Building the Kantorovich potential of four electrons on 8 sites of a triangular lattice

A finite lattice model has four electrons, at most one per site. Along two unit vectors at 60°, the sites are A (3,0), B (2,1), C (1,2), D (2,2), E (0,3), F (1,3), G (2,3), H (1,4):

     A
    B
   C D
  E F G
     H

The Coulomb pair energy 60/r is rounded to w = 60, 35, 30, 23, 20, 17 at squared distances r² = 1, 3, 4, 7, 9, 12. The mean occupations are ρ = A 0.2, B 0.2, C 0.6, D 0.4, E 0.8, F 0.6, G 0.4, H 0.8. A plan is a mixture of configurations (lists of occupied sites) with these means, and V is the least mean repulsion of any plan. No quantum state with these occupations has less.

The pair energies are
   B  C  D  E  F  G  H
A 60 30 35 20 23 23 17
B    60 60 30 35 30 23
C       60 60 60 35 30
D          35 60 60 35
E             60 30 35
F                60 60
G                   60

Given any potential u on the sites, call a configuration's repulsion minus its sum of u its net energy. If c is the lowest of the 70 net energies, averaging gives V ≥ c + Σ u_i ρ_i. Start from the Hartree potential Σ_{j≠i} w_ij ρ_j, rounded: u = A 97, B 147, C 164, D 171, E 136, F 192, G 164, H 128. The lowest is BEFG, with c = 245 − 147 − 136 − 192 − 164 = −394, so V ≥ −394 + 607.6 = 213.6.

If every lowest configuration has at most k electrons in a set S, but ρ(S) > k, raising u on S by δ gains δ(ρ(S) − k), until a fuller configuration ties. Each step scans many sets for an S with a large gain. It lists the configurations that are lowest, then one that ties with them soonest and its present net energy.
1. S = CEH has ρ = 2.2 but gets 1 from BEFG. CDEH has 3 there, at 255 − 164 − 171 − 136 − 128 = −344, so δ = 50/2 = 25. Now u = (97, 147, 189, 171, 161, 192, 164, 153), c = −419, V ≥ 243.6.
2. S = DFGH has ρ = 2.2 but gets 2 from BEFG, CDEH. CDFH has 3 there, at 305 − 189 − 171 − 192 − 153 = −400, so δ = 19. Now u = (97, 147, 189, 190, 161, 211, 183, 172), c = −457, V ≥ 247.4.
3. S = AEFH has ρ = 2.4 but gets 2 from BEFG, CDEH, CDFH. ACFH has 3 there, at 220 − 97 − 189 − 211 − 172 = −449, so δ = 8. Now u = (105, 147, 189, 190, 169, 219, 183, 180), c = −473, V ≥ 250.6.
4. S = GH has ρ = 1.2 but gets 1 from ACFH, BEFG, CDEH, CDFH, DEFH. BEGH has 2 there, at 208 − 147 − 169 − 183 − 180 = −471, so δ = 2. Now u = (105, 147, 189, 190, 169, 219, 185, 182), c = −475, V ≥ 251.

The lowest configurations can now be mixed into ρ, and such a plan attains the bound:
probability | configuration | repulsion | sum of u
0.2 | ACFH | 30 + 23 + 17 + 60 + 30 + 60 = 220 | 695
0.2 | BEFG | 30 + 35 + 30 + 60 + 30 + 60 = 245 | 720
0.2 | CDEH | 60 + 60 + 30 + 35 + 35 + 35 = 255 | 730
0.2 | CEGH | 60 + 35 + 30 + 30 + 35 + 60 = 250 | 725
0.2 | DEFH | 35 + 60 + 35 + 60 + 35 + 60 = 285 | 760
Hence V = 0.2·220 + 0.2·245 + 0.2·255 + 0.2·250 + 0.2·285 = 251, which is 52.6 below the mean field, Σ_{i<j} w_ij ρ_i ρ_j = 303.6. Relative to that 52.6, the gap was 71% initially, 14% after step 1, 6.8% after step 2 and 0.76% after step 3.

Since c doesn't depend on ρ, the same u is a tangent bound for every other density:
charge moved | tangent bound | exact | an optimal plan
0.2 from B to A | 251 − 0.2·42 = 242.6 | 245.2 | 0.2 ACFH + 0.2 AEFG + 0.2 CDEH + 0.2 CEGH + 0.2 DEFH
0.2 from E to F | 251 + 0.2·50 = 261 | 261 | 0.2 ACFH + 0.2 BEFG + 0.2 CDFH + 0.2 CEGH + 0.2 DEFH
0.2 from G to E | 251 − 0.2·16 = 247.8 | 254.6 | 0.4 CDEH + 0.2 AEFH + 0.2 BEFH + 0.2 CEFG
0.4 from G to F | 251 + 0.4·34 = 264.6 | 277.6 | 0.2 ACFH + 0.2 BEFH + 0.2 CDEF + 0.2 CEFH + 0.2 DEFH